Electron capture from hydrogen (n = 4) into B⁴⁺ (n = 14)

An electron in ℝ³ has H = −½Δ − 5/r_A − 1/r_B in atomic units, with A and B fixed R apart. In ξ = (r_A+r_B)/R and η = (r_B−r_A)/R, the level 16tσ of BH⁵⁺ has axial angular momentum m = 0, one node in ξ and 14 nodes in η, and 17uσ has one more in η (the names are those of the united atom). How close do their energies E come for 90 ≤ R ≤ 140?

Bounds are rounded outwards (lower ones down, upper ones up). Percentages and the tables' bounds on the gap come from the printed numbers.

A's n = 14 parabolic state with n₁ = 1, n₂ = 12 has E ≈ −0.06378 − 1/R − 231/(5R²) − 2082/R³, and B's n = 4 state with n₂ = 2 has E ≈ −1/32 − 5/R − 30/R² + 360/R³. To order 1/R these uncertified curves meet at 4/(51/1568) = 123, and with all their terms at 113. Their combinations have 12 + 2 = 14 or 15 nodes in η.

With E = −2p²/R², 2r_Ar_B(H−E) is the sum of X = −∂(ξ²−1)∂ + p²(ξ²−1) − 6Rξ on ξ > 1 and Y = −∂(1−η²)∂ + p²(1−η²) − 4Rη on |η| < 1. Both levels use X's second eigenvalue α, with Y's 15th or 16th β. Those never coincide, so 16tσ and 17uσ can't cross. As α + β grows with p and vanishes at a level, the level is above a trial energy exactly when α + β > 0 there. On Laguerre and Legendre series, X and Y are diagonal plus a sum of squares. Dropping the squares beyond a cut gives exact floors under α and β, and zeroing the coefficients beyond it gives ceilings.
At R = 113 and p = 22.4, 16tσ has α ≤ −591 and β ≤ 587, so α + β ≤ −4, and 17uσ has α ≥ −591.2 and β ≥ 592.0, so α + β ≥ 0.8. In Y, 501.8(1−η²) − 452.0η crests at η = −0.45 with the value 603.6, 17.1 above 16tσ's β ≈ 586.5, so the electron has to tunnel from B to A.

At 113, cuts at N Laguerre and L Legendre terms give:
N | L | 16tσ | 17uσ | apart by at least | time
4 | 27 | [−0.128, −0.078] | [−0.110, −0.073] | overlap | 10 ms
4 | 30 | [−0.101, −0.078] | [−0.089, −0.076] | overlap | 20 ms
4 | 33 | [−0.0812, −0.0791] | [−0.0801, −0.0781] | overlap | 20 ms
5 | 36 | [−0.07947, −0.07937] | [−0.07840, −0.07834] | 0.00097 | 20 ms
5 | 39 | [−0.07941, −0.07938] | [−0.07837, −0.07834] | 0.00101 | 20 ms
6 | 39 | [−0.07940, −0.07938] | [−0.07836, −0.07835] | 0.00102 | 20 ms

From 90 to 140 the two trade places. The last column has each one's probability (uncertified) of being on B's side of the crest in Y's potential.
R | 16tσ | 17uσ | gap ≤ | on B
90 | [−0.0912, −0.0911] | [−0.0847, −0.0846] | 0.0066 | 0.60, 0.28
100 | [−0.0859, −0.0858] | [−0.0822, −0.0821] | 0.0038 | 0.74, 0.27
110 | [−0.0806, −0.0805] | [−0.0794, −0.0793] | 0.0013 | 0.50, 0.47
113 | [−0.079389, −0.079388] | [−0.078351, −0.078350] | 0.00104 | 0.24, 0.73
116 | [−0.0785, −0.0784] | [−0.0772, −0.0771] | 0.0014 | 0.06, 0.91
120 | [−0.0776, −0.0775] | [−0.0756, −0.0755] | 0.0021 | 0.01, 0.96
140 | [−0.0745, −0.0744] | [−0.0688, −0.0687] | 0.0058 | <0.01, >0.99

A table says nothing between its rows, but the product RE falls as R grows, by the virial theorem. So on a stretch [x, y] the gap is at least (y × 17uσ's floor at y − x × 16tσ's ceiling at x)/y. For instance,
on [130.1, 140], (130.1×0.0757 − 140×0.0688)/140 ≥ 0.00154;
on [123.9, 130.1], (123.9×0.0768 − 130.1×0.0719)/130.1 ≥ 0.00124;
on [120, 123.9], (120×0.0775 − 123.9×0.0741)/123.9 ≥ 0.000960;
on [113.5, 114.5], (113.5×0.07921 − 114.5×0.07779)/114.5 ≥ 0.000728;
on [112.52, 113.5], (112.52×0.07955 − 113.5×0.07817)/113.5 ≥ 0.000693;
on [111.5, 112.52], (111.5×0.07995 − 112.52×0.07853)/112.52 ≥ 0.000695;
on [94.9, 102], (94.9×0.0886 − 102×0.0817)/102 ≥ 0.000732;
on [90, 94.9], (90×0.0911 − 94.9×0.0836)/94.9 ≥ 0.00279.
15 stretches prove a gap of at least 0.000600, 32 stretches (1.0 s) prove 0.000950, and 68 stretches (2.1 s) prove 0.00102. So the least gap is in [0.00102, 0.00104], which fixes it to 2.0%; its top end is 3.3% of hydrogen's n = 4 binding energy.

The slopes of the two series differ by 4/R² − 32.4/R³ − 7325/R⁴ = 0.000246 at R = 113. With that, Landau–Zener theory (no bound) gives even odds of capture in one passage at the radial speed π(0.00104)²/(2 ln 2 × 0.000246) = 0.010.